The Neumann gap of a polyomino of 25 squares

· · · · A · · ·
· · · · B C D ·
· · E F G · H I
· · · J K L M ·
N O P Q · · R S
T · U V W · X ·
· · · · Y · · ·

With ∂ψ/∂n = 0 on the boundary of these 25 unit squares, the continuum −∇² has λ₁ = 0. Bound λ₂. Where is its eigenfunction steepest?

Bounds are rounded outwards (lower ones down, upper ones up). Widths come from the printed bounds.

Let m be the mean of ψ on a square. Over adjacent pairs, Σ(m − m′)² ≤ ∫|∇ψ|², and the variance within the squares is at most ∫|∇ψ|²/π². Adding the variances between and within them gives 1/λ₂ ≤ 1/a + 1/π², where a is the gap of the squares' graph Laplacian.

Dropping DH, GK and UV leaves a tree. Join every pair of squares by its path. By Cauchy–Schwarz, 25/a is at most the largest total length of the paths through one link.

link | smaller side | sizes | each side's summed distances to it | total length
JQ | NOPQTUVWY | 9, 16 | 18, 50 | 9×16 + 16×18 + 9×50 = 882
JK | HIKLMRSX | 8, 17 | 21, 48 | 8×17 + 17×21 + 8×48 = 877
KL | HILMRSX | 7, 18 | 14, 65 | 7×18 + 18×14 + 7×65 = 833
FJ | ABCDEFG | 7, 18 | 14, 56 | 7×18 + 18×14 + 7×56 = 770
LM | HIMRSX | 6, 19 | 8, 83 | 6×19 + 19×8 + 6×83 = 764
FG | ABCDG | 5, 20 | 8, 75 | 5×20 + 20×8 + 5×75 = 635
PQ | NOPTU | 5, 20 | 7, 72 | 5×20 + 20×7 + 5×72 = 600
BG | ABCD | 4, 21 | 4, 95 | 4×21 + 21×4 + 4×95 = 548
MR | RSX | 3, 22 | 2, 105 | 3×22 + 22×2 + 3×105 = 425
OP | NOT | 3, 22 | 3, 93 | 3×22 + 22×3 + 3×93 = 411
QV | VWY | 3, 22 | 3, 78 | 3×22 + 22×3 + 3×78 = 366
BC | CD | 2, 23 | 1, 117 | 2×23 + 23×1 + 2×117 = 303
NO | NT | 2, 23 | 1, 115 | 2×23 + 23×1 + 2×115 = 299
HM | HI | 2, 23 | 1, 107 | 2×23 + 23×1 + 2×107 = 283
VW | WY | 2, 23 | 1, 100 | 2×23 + 23×1 + 2×100 = 269
CD | D | 1, 24 | 0, 140 | 24 + 140 = 164
NT | T | 1, 24 | 0, 138 | 24 + 138 = 162
HI | I | 1, 24 | 0, 130 | 24 + 130 = 154
RS | S | 1, 24 | 0, 128 | 24 + 128 = 152
RX | X | 1, 24 | 0, 128 | 24 + 128 = 152
WY | Y | 1, 24 | 0, 123 | 24 + 123 = 147
AB | A | 1, 24 | 0, 119 | 24 + 119 = 143
PU | U | 1, 24 | 0, 98 | 24 + 98 = 122
EF | E | 1, 24 | 0, 87 | 24 + 87 = 111

So a ≥ 25/882 and λ₂ ≥ 0.0282. The full Laplacian has the diagonal (1, 3, 2, 2, 1, 3, 3, 3, 1, 3, 3, 2, 3, 2, 2, 3, 3, 3, 1, 1, 2, 3, 2, 1, 1). With 0.0587 taken off it, the pivots are 0.941, 1.88, 1.41, 1.23, 0.941, 1.88, 1.56, 2.07, 0.458, 2.22, 1.43, 1.24, 0.770, 1.94, 1.43, 2.24, 1.21, 1.19, 0.100, 0.083, −1.52, 17.4, 1.88, 0.415, 0.0014. Only U's is negative, so a > 0.0587 and λ₂ ≥ 0.0583. From above, try a bilinear ψ with these corner values:

  ·   ·   ·   ·  −8  −8   ·   ·   ·
  ·   ·   ·   ·  −8  −8 −10 −11   ·
  ·   ·  −1  −2  −5  −7 −11 −12 −13
  ·   ·  −1  −1  −2  −5 −11 −12 −13
 20  19  15   8   3  −6 −12 −14 −15
 21  19  14  12  12  14 −15 −15 −15
 21  21  13  13  14  14 −16 −16   ·
  ·   ·   ·   ·  15  15   ·   ·   ·

Summed from A to Y, ∫|∇ψ|² = (0 + 34 + 58 + 12 + 4 + 52 + 76 + 6 + 6 + 364 + 276 + 222 + 28 + 16 + 124 + 160 + 316 + 34 + 4 + 16 + 10 + 16 + 16 + 6 + 6)/6 = 931/3, ∫ψ² = (2304 + 1780 + 2944 + 4362 + 58 + 250 + 850 + 4764 + 5628 + 322 + 354 + 2712 + 5416 + 14050 + 10162 + 5476 + 2908 + 7072 + 7834 + 15136 + 6088 + 5860 + 6568 + 8652 + 7572)/36 = 64561/18 and ∫ψ = −5/4. Without its mean, ψ gives λ₂ ≤ 0.0866. On triangles of diameter h, Crouzeix–Raviart elements with Liu's correction, and conforming linear ones, give these lower and upper bounds:

h | edges | lower | upper | width/upper | time
1 | 173 | 0.0662 | 0.0879 | 25% | 10 ms
1/2 | 646 | 0.0718 | 0.0808 | 11% | 30 ms
1/4 | 2492 | 0.0743 | 0.0780 | 4.7% | 50 ms
1/8 | 9784 | 0.0754 | 0.0769 | 2.0% | 0.4 s (also bounding λ₃ to λ₆)

As the last mesh also gives λ₃ ≥ 0.223, the level is simple. An accurate trial state spends these percentages of its kinetic energy in each square, uncertified:

 ·  ·  ·  · <1  ·  ·  ·
 ·  ·  ·  ·  3  3  1  ·
 ·  · <1  3  4  ·  1 <1
 ·  ·  · 19 13 10  3  ·
 1  5  9 19  ·  ·  2 <1
<1  ·  1  2  1  · <1  ·
 ·  ·  ·  · <1  ·  ·  ·

J, K and Q take 51% of it, on 12% of the area.